Critical couplings of the tail 1/r⁷ outside a hard core, from Birman–Schwinger traces

In the continuum in three dimensions, H = −∇² − g v(r) (ħ = 1, mass ½), with v(r) = 1/r⁷ outside a hard core at r = 1, where the wavefunction vanishes. Bound states with ℓ = 0 appear at couplings g₁ < g₂ < …. Bound the first two from the sums Tₙ = Σⱼ gⱼ⁻ⁿ, then repeat for ℓ = 1 and for ℓ = 2.

Bounds are rounded outwards (lower ones down, upper ones up). Percentages come from the printed numbers.

At zero energy the decaying radial function is f/r, with f″ = −g v f and f(∞) = 1. It fits the core when the Jost function D(g) = f(1) vanishes. In f = Σ(−g)ⁿfₙ, with f₀ = 1, the step from v fₙ to fₙ₊₁ turns r^(−p) into r^(2−p)/((p − 2)(p − 1)). With D = Σ(−g)ⁿdₙ:

v f₀ = 1/r⁷
f₁ = 1/(30r⁵)
d₁ = 1/30 ≈ 0.03333333
v f₁ = 1/(30r¹²)
f₂ = 1/(3300r¹⁰)
d₂ = 1/3300 ≈ 0.0003030303
v f₂ = 1/(3300r¹⁷)
f₃ = 1/(792000r¹⁵)
d₃ = 1/792000 ≈ 1.262626×10⁻⁶
d₄ = 1/332640000, d₅ = 1/216216000000, d₆ = 1/201080880000000

Decimals are shown rounded, and later steps use unrounded values. D is the determinant Π(1 − g/gⱼ) of a positive kernel, so T₁ = d₁, T₂ = d₁T₁ − 2d₂, and so on by Newton's identities:

T₂ = 1/900 − 1/1650 = 1/1980 ≈ 0.0005050505
T₃ = 1/59400 − 1/99000 + 1/264000 = 1/95040 ≈ 0.00001052189
T₄ = 1/2851200 − 1/6534000 + 1/23760000 − 1/83160000 = 1/4390848 ≈ 2.277464×10⁻⁷
T₅ ≈ 4.963704×10⁻⁹, T₆ ≈ 1.083340×10⁻¹⁰

Positivity means Tₙ^(−1/n) < g₁ < Tₙ₋₁/Tₙ. By Bonferroni's inequalities, the first zero of D cut off at order n is a lower bound for odd n and an upper one for even n. A validated node count gives 45.801518 < g₁ < 45.801519, and brackets give each printed bound's relative error, from the middle of that interval.

n | Tₙ^(−1/n) | Tₙ₋₁/Tₙ | zero at order n
1 | 30.0 (34%) | none | 30.0 (34%)
2 | 44.4 (3.1%) | 66.0 (44%) | none
3 | 45.63 (0.37%) | 48.0 (4.8%) | 44.89 (2.0%)
4 | 45.775 (0.058%) | 46.20 (0.87%) | 45.874 (0.16%)
5 | 45.7971 (0.0096%) | 45.883 (0.18%) | 45.7979 (0.0079%)
6 | 45.80074 (0.0017%) | 45.819 (0.038%) | 45.80165 (0.00029%)

Four traces also define a 2×2 Ritz problem, (T₁ − gT₂)(T₃ − gT₄) = (T₂ − gT₃)², or g² − 528g + 22176 = 0. Its roots G₁ ≈ 46.009 and G₂ ≈ 481.99 give g₁ ≤ 46.01, 1.9 times closer than T₃/T₄, and g₂ ≤ 482. Taking G₂⁻⁴ ≈ 1.85×10⁻¹¹ out of T₄ raises that trace's bound from 45.77592 to g₁ ≥ 45.77685, which removes 3.6% of its error. Taking G₁⁻² ≈ 0.00047240 out of T₂ gives g₂ ≥ 175, which is 18% below the node count's g₂ ≈ 212.41.

For ℓ = 1, the divisor is (p − 2)(p + 1):
v f₀ = 1/r⁷
f₁ = 1/(40r⁵)
d₁ = 1/40 = 0.025
v f₁ = 1/(40r¹²)
f₂ = 1/(5200r¹⁰)
d₂ = 1/5200 ≈ 0.0001923077
v f₂ = 1/(5200r¹⁷)
f₃ = 1/(1404000r¹⁵)
d₃ = 1/1404000 ≈ 7.122507×10⁻⁷
d₄ = 1/645840000
T₂ = 1/1600 − 1/2600 = 1/4160 ≈ 0.0002403846
T₃ = 1/166400 − 1/208000 + 1/468000 = 1/299520 ≈ 3.338675×10⁻⁶
T₄ = 1/11980800 − 1/21632000 + 1/56160000 − 1/161460000 = 7/143290368 ≈ 4.885185×10⁻⁸
Then g² − 702g + 43056 = 0, so 67.265 ≤ g₁ ≤ 67.91 and, from T₂, 206 ≤ g₂ ≤ 635.

For ℓ = 2, the divisor is (p − 2)(p + 3):
v f₀ = 1/r⁷
f₁ = 1/(50r⁵)
d₁ = 1/50 = 0.02
v f₁ = 1/(50r¹²)
f₂ = 1/(7500r¹⁰)
d₂ = 1/7500 ≈ 0.0001333333
v f₂ = 1/(7500r¹⁷)
f₃ = 1/(2250000r¹⁵)
d₃ = 1/2250000 ≈ 4.444444×10⁻⁷
d₄ = 1/1125000000
T₂ = 1/2500 − 1/3750 = 1/7500 ≈ 0.0001333333
T₃ = 1/375000 − 1/375000 + 1/750000 = 1/750000 ≈ 1.333333×10⁻⁶
T₄ = 1/37500000 − 1/56250000 + 1/112500000 − 1/281250000 = 1/70312500 ≈ 1.422222×10⁻⁸
Then g² − 900g + 75000 = 0, so 91.57 ≤ g₁ ≤ 93.0 and, from T₂, 238 ≤ g₂ ≤ 808.

In these two cases node counts give g₁ ≈ 67.344 and 91.762, and g₂ ≈ 258.55 and 307.62, so g₂/g₁ goes from 4.64 to 3.84 and 3.35. Bargmann's 1/T₁ now falls short of g₁ by 41% and 46%, and T₂^(−1/2) by 4.2% and 5.6%. Since 93.0 < 175, the first ℓ = 2 level binds before the second ℓ = 0 level.